Moment bounds for a square of two-orbital ions with 10 electrons

The cluster has eight orbitals and 10 electrons, with model parameters in eV:
- ions A, B, C and D: orbitals a and b at ε = 0; U = 2, J = 0.3
Each atom has Σ εᵢnᵢ + U Σ nᵢ↑nᵢ↓, plus Kanamori's (U − 5J/2)nᵢnⱼ − 2J Sᵢ·Sⱼ + J(c†ᵢ↑c†ᵢ↓cⱼ↓cⱼ↑ + h.c.) for each pair of its orbitals. The hopping −t Σσ (c†ᵢσ cⱼσ + h.c.) has t = 0.8 for A(a)–B(a), B(a)–C(a), C(a)–D(a) and A(a)–D(a); t = 0.4 for A(b)–B(b), B(b)–C(b), C(b)–D(b) and A(b)–D(b).

E(S) is this finite model's lowest energy with total spin S, measured from 11.2 eV, the rounded minimum without hopping. Do high-degree operators on single atoms or bilinears between atoms give the better lower bound?

Bounds are rounded outwards (lower ones down, upper ones up, after a tiny safety margin that can shift even round values). Gaps and percentages come from the printed numbers.

Writing n(s) for n electrons with spin s, the interacting atoms have these lowest energies at and near their fillings:
- A, B, C and D: 1(1/2) at 0; 2(0) at 1.7; 2(1) at 1.1; 3(1/2) at 4.5; 4(0) at 9

Without hopping, a lowest state has 2(1) on A, 2(1) on B, 3(1/2) on C and 3(1/2) on D, at 1.1 + 1.1 + 4.5 + 4.5. With it, numerical eigenvectors give E(0) ≤ −3.4107, E(1) ≤ −3.2908, E(2) ≤ −2.9439 and E(3) ≤ −2.1902. For certified lower bounds we minimize ⟨H⟩ over symmetric moments that make ⟨X†Y⟩ positive semidefinite for X and Y in one list for the whole cluster, in a state annihilated by Σnᵢ − 10, by the total Sᶻ − S and S⁺, and by operators that lead to an impossible sector. The list always has 1, c, c† and the bilinears within each atom.

One route adds the bilinears between atoms, which gives the D, Q and G conditions. The other makes each interacting atom's density matrix positive, and adds the spin-½ parts of its cubic operators c†cc and quintic ones c†c†ccc, with adjoints, in which just one orbital, a hopping one, appears an odd number of times. For example, with A's orbitals numbered in order, the commutator of c₁↑ with that atom's energy is 2n₁↓c₁↑ + 1.1n₂↑c₁↑ + 1.4n₂↓c₁↑ − 0.3S⁻₂c₁↓ + 0.3c†₁↓c₂↓c₂↑. Spin dressing adds Sᶻc↑ + S⁻c↓, with an ion's spin and another atom's hopping electron.

constraints | moments for each S | seconds | E(0) ≥ | E(1) ≥ | E(2) ≥ | gap/|E(0)|
atomic density matrices | 44, 85, 85 | 0.2 | −4.801 | −4.801 | −4.001 | 41%
those + cubic | 100, 197, 197 | 0.3 | −4.132 | −3.898 | −3.371 | 21%
those + cubic + quintic | 220, 437, 437 | 0.8 | −4.017 | −3.828 | −3.311 | 18%
DQG | 114, 260, 260 | 0.6 | −3.754 | −3.572 | −3.0403 | 10%
DQG + atomic density matrices | 117, 265, 265 | 1.5 | −3.754 | −3.572 | −3.0403 | 10%
both routes | 277, 585, 585 | 2.3 | −3.662 | −3.533 | −3.0250 | 7.4%
both + spin dressing | 365, 773, 773 | 5.2 | −3.614 | −3.490 | −3.0209 | 6.0%

For the singlet, which hopping takes down to −3.41 eV, the atomic route leaves 1.8 times the gap that DQG does. The trial states put the triplet 119.9 meV above the singlet, but the best bracket on E(1) is 199.2 meV wide, so the table doesn't prove that order. These are some uncertified optimal moments for S = 0, each rounded on its own, where a hop is Σσ (c†c + h.c.).

mean of | first row | with cubic | DQG | last row | trial state, symmetrized
electrons in A(a) | 1.250 | 1.250 | 1.307 | 1.300 | 1.485
electrons in A(b) | 1.250 | 1.250 | 1.193 | 1.200 | 1.015
spin squared on A | 1.375 | 1.146 | 1.155 | 1.077 | 1.040
hop A(a)–B(a) | 1.000 | 0.973 | 0.888 | 0.913 | 0.943
hop A(b)–B(b) | 1.000 | 0.937 | 0.796 | 0.812 | 0.780
spin product of A and B | −0.626 | −0.439 | −0.557 | −0.561 | −0.545

Scaling every hopping changes the comparison as follows.

S | factor | E(S) ≤ | with cubic | gap | DQG | gap
0 | 0.25 | −0.5768 | −0.853 | 48% | −1.020 | 77%
0 | 0.5 | −1.4026 | −1.880 | 34% | −1.824 | 30%
0 | 2 | −7.8791 | −8.825 | 12% | −8.119 | 3.0%
0 | 4 | −17.2400 | −18.361 | 6.5% | −17.394 | 0.89%
1 | 0.25 | −0.5598 | −0.839 | 50% | −0.970 | 73%
1 | 0.5 | −1.3402 | −1.807 | 35% | −1.721 | 28%
1 | 2 | −7.7485 | −8.356 | 7.8% | −7.905 | 2.0%
1 | 4 | −17.1513 | −17.690 | 3.1% | −17.2245 | 0.43%
2 | 0.25 | −0.5286 | −0.769 | 45% | −0.845 | 60%
2 | 0.5 | −1.2147 | −1.602 | 32% | −1.439 | 18%
2 | 2 | −6.7483 | −7.130 | 5.7% | −6.7817 | 0.49%
2 | 4 | −14.6308 | −14.967 | 2.3% | −14.6472 | 0.11%